A particle in a polyomino of 14 squares

· A B C D
E F G · ·
H I J · ·
K L M · ·
N · · · ·

A to N are unit squares. Bound the lowest eigenvalue λ of the continuum −∇² in the lettered region, with ψ = 0 on its walls. How is the kinetic energy shared between the directions?

Bounds, including the ranges in percent, are rounded outwards (lower ones down, upper ones up). Gaps and those ranges come from the printed bounds.

Enlarging the region lowers λ, so the enclosing 5×5 box gives λ ≥ π²(1/25 + 1/25) ≥ 0.7895. Rounding it into a disc of the same area 14 also lowers it (Faber–Krahn), so λ ≥ 2.4048²π/14 ≥ 1.297. Along a wall-to-wall chord of length ℓ, the kinetic energy is at least π²/ℓ² per unit probability. Summed over the axis-parallel chords through a point, 1/ℓ² is 1/16 + 1/16 = 1/8 in A and B; 1/16 + 1/9 = 25/144 in E, F, G, H, I, J, K, L and M; 1/16 + 1 = 17/16 in C, D and N. So λ ≥ π²/8 ≥ 1.233.

The inscribed 3×3 rectangle EFGHIJKLM gives λ ≤ 2π²/9 ≤ 2.194. A better trial state mixes the normalized ground states of two rectangles, each extended by zero: u₁ on EFGHIJKLM (3×3, level 2.194) and u₂ on ABFGIJLM (2×4, level 3.085). Where they overlap, (∫uᵢuⱼ, ∫∇uᵢ·∇uⱼ) is (0.722, 1.24) for u₁u₂. These are rounded to the safe side, and ψ = 10u₁ + 3u₂ has ∫ψ² ≥ 152.32 and ∫|∇ψ|² ≤ 321.565, so λ ≤ 2.112.

Hersch's method gives each shared edge its own number p, and adds p∫ψ² over that edge to the energy on one side and −p∫ψ² on the other, which changes nothing in total. Each square then separates into intervals with these Robin coefficients at their ends (∞ at walls), and λ is at least the lowest square's level. The table gives each interval's two coefficients and its ground state, with rounded constants and coordinates measured within the square, and adds up the exact levels, each rounded down.

square | x ends: ground state | y ends: ground state | level ≥
A | (∞, 0.36): sin(1.77x) | (−1.39, ∞): sinh(1.12(1−y)) | 3.137 − 1.266 = 1.871
B | (−0.36, 2.83): sin(0.881(1−x) + 0.30) | (−0.61, ∞): sin(1.04(1−y)) | 0.776 + 1.082 = 1.858
C | (−2.83, 2.85): sinh(2.83(1−x) + 2.8) | (∞, ∞): sin(πy) | −8.009 + 9.869 = 1.860
D | (−2.85, ∞): sinh(2.83(1−x)) | (∞, ∞): sin(πy) | −8.011 + 9.869 = 1.858
E | (∞, −1.01): sinh(0.173x) | (−0.27, ∞): sin(1.38(1−y)) | −0.031 + 1.896 = 1.865
F | (1.01, 0.44): cos(1.11x − 0.74) | (−0.21, 1.39): sin(0.793(1−y) + 0.52) | 1.239 + 0.629 = 1.868
G | (−0.44, ∞): sin(1.23(1−x)) | (−0.12, 0.61): cos(0.598y + 0.20) | 1.503 + 0.357 = 1.860
H | (∞, −0.62): sin(1.03x) | (0.63, 0.27): cos(0.901y − 0.61) | 1.057 + 0.812 = 1.869
I | (0.62, 0.58): cos(1.04x − 0.54) | (0.66, 0.21): cos(0.879y − 0.64) | 1.088 + 0.772 = 1.860
J | (−0.58, ∞): sin(1.08(1−x)) | (0.72, 0.12): cos(0.846y − 0.71) | 1.159 + 0.715 = 1.874
K | (∞, −0.39): sin(1.27x) | (2.85, −0.63): sin(0.492y + 0.17) | 1.622 + 0.242 = 1.864
L | (0.39, 0.61): cos(0.956x − 0.39) | (∞, −0.66): sin(0.976y) | 0.913 + 0.953 = 1.866
M | (−0.61, ∞): sin(1.04(1−x)) | (∞, −0.72): sin(0.891y) | 1.082 + 0.794 = 1.876
N | (∞, ∞): sin(πx) | (∞, −2.85): sinh(2.83y) | 9.869 − 8.011 = 1.858

Hence λ ≥ 1.858, set by B, D and N. Subdividing tightens this. Each row below uses the optimal p on its grid for the lower bound, and Rayleigh–Ritz with piecewise biquadratic functions for the upper one. Graded parts grow as 1:3:5:… from both ends.

parts per side | numbers p | functions | lower | upper | gap/upper | time
1 | 18 | 37 | 1.866 | 1.942 | 3.9% | 9 ms
2 equal | 92 | 185 | 1.893 | 1.932 | 2.0% | 30 ms
4 equal | 408 | 817 | 1.910 | 1.929 | 0.98% | 50 ms
8 equal | 1712 | 3425 | 1.9193 | 1.9270 | 0.40% | 0.2 s
8 graded | 1712 | 3425 | 1.9223 | 1.9264 | 0.21% | 0.2 s
16 graded | 7008 | 14017 | 1.9250 | 1.9263 | 0.067% | 1.1 s

The certificate's 1.858 closes 89% of the gap between Faber–Krahn's 1.297 and the upper bound 1.9263.

Let T be the ground state's kinetic energy along the x axis. Multiplying that term by t is the same as dividing lengths along the axis by √t, and the new level is at most 1.9263 + (t − 1)T.

t | lower | upper | hence
0.25 | 1.0018 | 1.0031 | T ≤ 1.24
0.64 | 1.4951 | 1.4969 | T ≤ 1.20
0.81 | 1.6996 | 1.7015 | T ≤ 1.20
1.21 | 2.1694 | 2.1715 | T ≥ 1.15
1.44 | 2.4350 | 2.4372 | T ≥ 1.15
4 | 5.3130 | 5.3157 | T ≥ 1.12

With 1.9250 ≤ λ ≤ 1.9263, T is 59% to 63% of λ along x (the best trial state has 61.0%).